Temple's bound for Li₂H₄⁹⁺ as a piece of the triangular lattice

Nuclei 1–6, of charges 1, 1, 1, 3, 3, 1, are fixed in the xy plane at (0,0), (0,2), (1,1), (2,0), (2,2) and (3,1), with x in units of 0.75 and y in units of 0.75√3. An electron in ℝ³, at distances r₁, …, r₆ from them, has H = −½Δ − 1/r₁ − 1/r₂ − 1/r₃ − 3/r₄ − 3/r₅ − 1/r₆ in atomic units. We enclose its ground energy E from a trial function's mean ⟨H⟩ and variance σ².

Bounds are rounded outwards (lower ones down, upper ones up), and gaps come from the printed numbers. Each basis's ⟨H⟩ and Eckart's numerator are rounded up, and ρ and Eckart's denominator down.

The point group C₂v makes the sites within {1,2} and {4,5} equivalent. The distances, which the sums use unrounded, are
site | to 1 | to 2 | to 3 | to 4 | to 5 | to 6 | others' charge/distance, summed | ⟨H⟩ in its 1s orbital
1 | 0 | 2.60 | 1.5 | 1.5 | 3 | 2.60 | 4.44 | −4.58
3 | 1.5 | 1.5 | 0 | 1.5 | 1.5 | 1.5 | 6.00 | −5.75
4 | 1.5 | 3 | 1.5 | 0 | 2.60 | 1.5 | 3.49 | −7.99
6 | 2.60 | 2.60 | 1.5 | 1.5 | 1.5 | 0 | 5.44 | −5.34

The ground state has no node, so the group leaves it unchanged, and all trial functions below are invariant too. If ρ is at most the next level of that symmetry, then ⟨(H−E)(H−ρ)⟩ ≥ 0, so E ≥ ⟨H⟩ − σ²/(ρ − ⟨H⟩) once ⟨H⟩ < ρ. Birman–Schwinger with N Sturmian shells on each of the 6 sites and a bounded tail certifies these floors under the first three such levels:
N | lowest | second | third | time
2 | −14.3 | −8.30 | −8.09 | 60 ms
4 | −9.88 | −6.34 | −5.50 | 70 ms
6 | −8.72 | −6.08 | −5.28 | 0.1 s
8 | −8.38 | −5.98 | −5.25 | 0.3 s
12 | −8.20 | −5.91 | −5.24 | 5.2 s
13 | −8.175 | −5.900 | −5.236 | 7.6 s
So take ρ = −5.9.

As a first trial function u, add up
e^(−r₃²);
3e^(−rᵢ²) + 10e^(−8rᵢ²) for i = 4,5.
With T = −½Δ and V = T − H, normalized u has ⟨T⟩ = 3.68, ⟨V⟩ = 11.48, ‖Tu‖² = 51.3, 2⟨Tu,Vu⟩ = 153.9 and ⟨V²⟩ = 188.0. So ⟨H⟩ is in [−7.80, −7.79] and σ² = ‖Hu‖² − ⟨H⟩² ≈ 51.3 − 153.9 + 188.0 − 60.8, from unrounded integrals, is at most 24.6, which gives E ≥ −7.80 − 24.6/1.89 ≥ −20.9.

Now give each site Gaussians with exponents 0.2×2.5ʲ, j = 0–31 for s, 1–10 for p, 1–6 for d and 2–4 for f, and keep their combinations of that symmetry; the interval integrals take 27 s. Temple uses the Ritz vector, and Lehmann's bound is Temple's maximized over the basis, which grows in j or in angular momentum, whichever gives the smaller σ². The split is the percentage of σ² within 0.04 of a site, from 0.04 to 0.4, and beyond 0.4 (uncertified).
basis | size | ⟨H⟩ | σ² ≤ | split | Temple | Lehmann | its gap/(−E)
s, j≤3 | 16 | −7.675 | 17.9 | 37/53/10 | −17.76 | −10.83 | 39%
s, j≤6 | 28 | −8.057 | 14.2 | 86/13/1 | −14.65 | −9.89 | 23%
s, j≤10 | 44 | −8.069 | 3.04 | 92/2/6 | −9.48 | −8.98 | 11%
s, j≤15 | 64 | −8.069 | 0.535 | 57/9/34 | −8.32 | −8.29 | 2.7%
s, j≤20 | 84 | −8.0691 | 0.272 | 15/17/68 | −8.195 | −8.143 | 0.91%
sp, j≤20 | 144 | −8.1028 | 0.0436 | 68/4/28 | −8.123 | −8.122 | 0.24%
sp, j≤25 | 164 | −8.10282 | 0.0172 | 19/11/70 | −8.1107 | −8.1089 | 0.075%
spd, j≤25 | 224 | −8.10373 | 0.00508 | 60/9/31 | −8.1061 | −8.1057 | 0.024%
spd, j≤31 | 248 | −8.103730 | 0.00235 | 14/19/67 | −8.10480 | −8.10446 | 0.0090%
spdf, j≤31 | 284 | −8.103788 | 0.000674 | 38/18/44 | −8.10410 | −8.10401 | 0.0027%
In the last row Temple's bound is 0.000674/2.20 ≈ 0.00031 under ⟨H⟩, and beats the Sturmian floor −8.175.

Raising the top exponent from 1907 to 186265 divides σ² by 5.7 and lifts Temple's bound by 1.2, while the unrounded ⟨H⟩ moves by 6×10⁻⁵. A missing cusp costs variance in proportion to (charge × ψ)² at the site. The best ψ has |ψ| = 0.049 at {1,2}, |ψ| = 0.18 at {3}, |ψ| = 2.0 at {4,5} and |ψ| = 0.14 at {6}, which, counting every site, predicts shares of <1%, <1%, 100% and <1%; within 0.04 of the sites, the row s, j≤10 has <1%, <1%, 100% and <1%. In the row s, j≤6, Lehmann's vector cuts Temple's error, measured from −8.103788, 3.7-fold although only 37% of it is the wanted state; 58% is the last row's second Ritz state, at −5.87.

Leaving out some of the 284 functions moves the two unrounded bounds as follows:
left out | ⟨H⟩ rises by | Lehmann falls by
j>10 | 5.5×10⁻⁵ | 0.17
exponents up to 0.5 | 0.00059 | 0.0014
p | 0.0033 | 0.010
d | 0.00069 | 0.0025
f | 5.8×10⁻⁵ | 0.00045
those on {1,2} | 0.00026 | 0.0015
those on {3} | 0.0021 | 0.0016
those on {4,5} | 0.96 | 0.55
those on {6} | 0.0011 | 0.0023

The second level's floor from N = 2, −8.30, is under E itself and can't serve as ρ. With ρ = −6.34 from N = 4, Temple's last gap would be 0.00038 in place of 0.00031. Ignoring symmetry, ρ couldn't exceed the first excited level, about −8.0038 (uncertified), which would widen the gap at least 22-fold. Lehmann's method with two levels under ρ = −5.24 gives E ≥ −8.10396. Its floor for the second level of this symmetry, with the second Ritz value, puts that level in [−5.87175, −5.87110], which is [2.23203, 2.23286] above E. By Eckart's inequality, at most (⟨H⟩ − E)/(ρ − E) ≤ 0.00018/2.20 ≤ 8.2×10⁻⁵ of the last Ritz vector's squared norm lies outside the true state. Altogether −8.10396 ≤ E ≤ −8.103788.